Free energy of the Ising antiferromagnet in a field on the face-centred cubic lattice

The infinite face-centred cubic lattice has a site at each integer (x,y,z). Bonds join sites that differ by (1,0,0), (0,1,0), (0,0,1), (1,−1,0), (1,0,−1) or (0,1,−1). Each site has a spin + or −, and δᵢⱼ is 1 for equal spins and 0 otherwise, while uᵢ is 1 for + and 0 for −. The Boltzmann weight has a factor (7/8)^δᵢⱼ for each bond and 5^uᵢ for each site. Up to a shift of the energy's zero, that is H = −ΣJσᵢσⱼ − hΣσᵢ with βJ = −0.067 and βh = 0.805. Z sums these weights on a box of N sites with free boundaries. Bound p = lim (ln Z)/N, which is −βf per site.

Bounds are rounded outwards (lower ones down, upper ones up). Gaps and percentages come from the printed numbers.

Give the states +, − independent probabilities (5/7, 2/7) on every site. By Gibbs–Bogoliubov, p is at least any state's entropy plus its mean log weight, here 0.59827 + (174/49) ln(7/8) + (5/7) ln 5, so p ≥ 1.2736.

Order the sites by z, then y, then x, and write the weight as a product of one factor W per site, which depends on that site and on a few earlier ones, its shield. Summing over the last site turns its W into a number R(shield), and so on backwards, so each site multiplies Z by between min R and max R. Moving a positive factor from some sites in one W to their translates in another leaves p unchanged, and can make R more even. Site 0 is the origin, and its shield is the first k of 1, 2, … = (−1,0,0), (1,−1,0), (0,−1,0), (0,1,−1), (1,0,−1), (0,0,−1), (1,1,−1), (2,−1,0), (0,2,−1), (−1,2,−1), (−1,1,−1), (2,0,−1), (1,2,−1), (2,1,−1).

With nothing moved, only the sites that interact with site 0 matter.
W = (7/8)^(δ₀₁ + δ₀₂ + δ₀₃ + δ₀₄ + δ₀₅ + δ₀₆) · 5^u₀. The 64 sums run from R(++++++) = 2.244 + 1 = 3.244 to R(−−−−−−) = 5.000 + 0.449 = 5.449.
Hence, rounding outwards, 3.243 ≤ e^p ≤ 5.449, and 1.176 ≤ p ≤ 1.696.

At k = 6, move factors from 1 to 0; 2 to 0; 4 to 0; 5 to 0 and 6 to 0.
W = (7/8)^(δ₀₁ + δ₀₂ + δ₀₃ + δ₀₄ + δ₀₅ + δ₀₆) · 5^u₀ · (25/27)^(5u₀ − u₁ − u₂ − u₄ − u₅ − u₆). The 64 sums run from R(+++−−−) = 2.659 + 0.781 = 3.440 to R(−−−−−−) = 3.403 + 0.449 = 3.852.
Hence, rounding outwards, 3.440 ≤ e^p ≤ 3.852, and 1.235 ≤ p ≤ 1.349.

Next, arbitrary moved factors are optimized for each side separately, the lower one by a local search. The upper bound is then the Markov entropy decomposition, which replaces the entropy per site by that of a site given its shield. Gaps are relative to Δ = p − 1.0973, the gain over uniformly random states, which is 0.184 at the midpoint of the best bounds.
k | shield states | p ≥ | p ≤ | gap/Δ | time
6 | 64 | 1.275 | 1.291 | 8.7% | 0.2 s
7 | 128 | 1.276 | 1.289 | 7.1% | 0.3 s
8 | 256 | 1.277 | 1.289 | 6.5% | 0.3 s
9 | 512 | 1.2780 | 1.2864 | 4.6% | 0.5 s
10 | 1,024 | 1.2789 | 1.2863 | 4.0% | 0.7 s
11 | 2,048 | 1.2797 | 1.2843 | 2.5% | 2 s
12 | 4,096 | 1.2807 | 1.2822 | 0.82% | 3 s
13 | 8,192 | 1.2807 | 1.2822 | 0.82% | 10 s
14 | 16,384 | 1.2807 | 1.2821 | 0.76% | 38 s

Adding (2,0,−1) at k = 12 divides the gap by 3.1, while adding (1,2,−1) at k = 13 doesn't change it to the digits shown. The Bethe approximation, 1.2825, lies 0.22% of Δ above the best upper bound. At k = 9, the upper bound is 1.696 with nothing moved, 1.3234 with one-site factors, 1.2868 with pairs and 1.2864 with triples, as with all factors.

The local distribution that attains the k = 14 upper bound has, uncertified, ⟨δᵢⱼ⟩ = 0.569 and ⟨uᵢ⟩ = 0.711, against 0.592 and 0.714 in the product state. With the weight 5^(uᵢ) changed to w^(uᵢ), the bounds on p are these.
w | product state ≥ | k = 9 ≥ | k = 9 ≤
2 | 0.672 | 0.676 | 0.690
3 | 0.924 | 0.929 | 0.941
4 | 1.117 | 1.1216 | 1.1313
5 | 1.273 | 1.2780 | 1.2864
6 | 1.406 | 1.4103 | 1.4177
8 | 1.622 | 1.6269 | 1.6327
15 | 2.128 | 2.1314 | 2.1346